Lower bounds from smaller clusters, for a biexciton with hole masses 10 and 2 and electron masses 2 and 1 in a plane

Four point charges move in a continuous plane, with H = Σ pᵢ²/2mᵢ + Σᵢ<ⱼ qᵢqⱼ/rᵢⱼ and ħ = 1. Particles 1 to 4 have charges +1, +1, −1, −1 and masses 10, 2, 2, 1. E is the bottom of the spectrum, at zero total momentum. Labels such as 13 name groups of particles. Bound E by splitting H.

Bounds are rounded outwards (lower ones down, upper ones up). Gaps, and percentages of them, come from the printed numbers.

If H is split into pieces, E is at least the sum of their ground energies. An attraction −g/r with kinetic energy νk²/2, where the momentum k is conjugate to the separation, has the ground energy −2g²/ν. An isolated pair has ν = 1/mᵢ + 1/mⱼ:
attracting pairs | g | ν | energy alone
13 | 1 | 0.6 | −10/3
14 | 1 | 1.1 | −20/11
23 | 1 | 1 | −2
24 | 1 | 1.5 | −4/3

Drop the repulsions (12, 34) and divide each particle's kinetic energy equally among its attractions. Rounded down, the pairs get ν₁₃ = 0.3; ν₁₄ = 0.55; ν₂₃ = 0.5; ν₂₄ = 0.75, so E ≥ −2[1/0.3 + 1/0.55 + 1/0.5 + 1/0.75] ≥ −16.970. Better, particle 1 gives 0.68 to 13 and 0.32 to 14; 2 gives 0.96 to 23 and 0.04 to 24; 3 gives 0.91 to 13 and 0.09 to 23; 4 gives 0.49 to 14 and 0.51 to 24. Then ν₁₃ = 0.523; ν₁₄ = 0.522; ν₂₃ = 0.525; ν₂₄ = 0.53, and E ≥ −2[1/0.523 + 1/0.522 + 1/0.525 + 1/0.53] ≥ −15.239.

At zero total momentum p₁ can be eliminated, and any combination Σcₙpₙ with cⱼ − cᵢ = 1 (and c₁ = 0) is conjugate to the separation of i and j. A semidefinite program picks
k₁₃ = 0.41p₂ + p₃ + 0.2p₄, ν₁₃ = 0.514
k₁₄ = 0.24p₂ + 0.09p₃ + p₄, ν₁₄ = 0.755
k₂₃ = −0.68p₂ + 0.32p₃ − 0.17p₄, ν₂₃ = 0.699
k₂₄ = −0.41p₂ − 0.07p₃ + 0.59p₄, ν₂₄ = 0.857
To three decimals, Σνk² is 0.597p₂² + 0.596p₃² + 1.094p₄² + 0.199p₂·p₃ + 0.194p₂·p₄ + 0.195p₃·p₄, and twice the kinetic energy is 0.6p₂² + 0.6p₃² + 1.1p₄² + 0.2p₂·p₃ + 0.2p₂·p₄ + 0.2p₃·p₄. Unrounded, the latter minus the former is positive semidefinite. So E ≥ −2[1/0.514 + 1/0.755 + 1/0.699 + 1/0.857] ≥ −11.736.

A triple can also keep part of a repulsion. Each takes a positive part of the kinetic form, which fixes its three ν (rounded here, with their shares of the isolated values; the rest of each is spent in triples that lack that pair). Its energy is at least inf (hφ)/φ for its Hamiltonian h and any φ > 0 (Barta). Here log φ is a polynomial of 255 terms in compactified distances, and Bernstein expansions verify the infimum. With optimized shares:
134: potential −0.48/r₁₃ − 0.69/r₁₄ + 0.7/r₃₄, with ν₁₃ = 0.2663 (44%), ν₁₄ = 0.5278 (48%), ν₃₄ = 0.3786 (25%). Its pair 14 alone would have −1.804, and the triple is above −1.8314.
234: potential −0.22/r₂₃ − 0.47/r₂₄ + 0.3/r₃₄, with ν₂₃ = 0.2262 (23%), ν₂₄ = 0.5631 (38%), ν₃₄ = 0.1127 (7.5%). Its pair 24 alone would have −0.7846, and the triple is above −0.8009.
123: potential −0.52/r₁₃ − 0.78/r₂₃ + 0.73/r₁₂, with ν₁₃ = 0.3274 (55%), ν₂₃ = 0.6709 (67%), ν₁₂ = 0.1510 (25%). Its pair 23 alone would have −1.814, and the triple is above −1.9747.
124: potential −0.31/r₁₄ − 0.53/r₂₄ + 0.27/r₁₂, with ν₁₄ = 0.4464 (41%), ν₂₄ = 0.7131 (48%), ν₁₂ = 0.0663 (11%). Its pair 24 alone would have −0.7878, and the triple is above −1.0551, by a smaller φ of 71 terms.
So E ≥ −1.8314 − 0.8009 − 1.9747 − 1.0551 ≥ −5.663.

From above, 200 correlated Gaussians give E ≤ −4.831, in ball arithmetic. Relative to that energy:
pieces | E ≥ | gap | seconds
pairs, equal shares | −16.970 | 251% | –
pairs, tuned shares | −15.239 | 215% | –
pairs, mixed momenta | −11.736 | 143% | 0.04
triples | −5.663 | 17% | 280
Thus −5.663 ≤ E ≤ −4.831, from the row for triples. Triples close 88% of the gap that pairs leave.

The rest is uncertified. The triples' own trial energies add up to −5.492, so up to about 21% of their gap comes from bounding them, and the rest from the splitting. With the repulsions dropped, the best triples would give about −11.1. In the Gaussian state the repulsion is 1.65 (12) and 1.59 (34), or 47% of the pairs' gap of 6.905. Each triple's mean in that state exceeds its bound. The last column is the loss, relative to |E|, of the best splitting without that triple and its copies.
triple | mean | excess, over all copies | loss without it
134 | −1.5879 | 0.2435 | 15%
234 | −0.6262 | 0.1747 | 7.0%
123 | −1.7891 | 0.1856 | 26%
124 | −0.8287 | 0.2264 | 5.1%

The relaxations' optimal ⟨1/r⟩, beside the Gaussian state's:
pairs | coupling | pairs' optimum | triples' optimum | Gaussians
12 | +1 | dropped | 1.6 | 1.65
13 | −1 | 7.78 | 5.3 | 5.97
14 | −1 | 5.30 | 2.9 | 2.13
23 | −1 | 5.72 | 3.0 | 2.25
24 | −1 | 4.67 | 2.8 | 2.56
34 | +1 | dropped | 1.3 | 1.59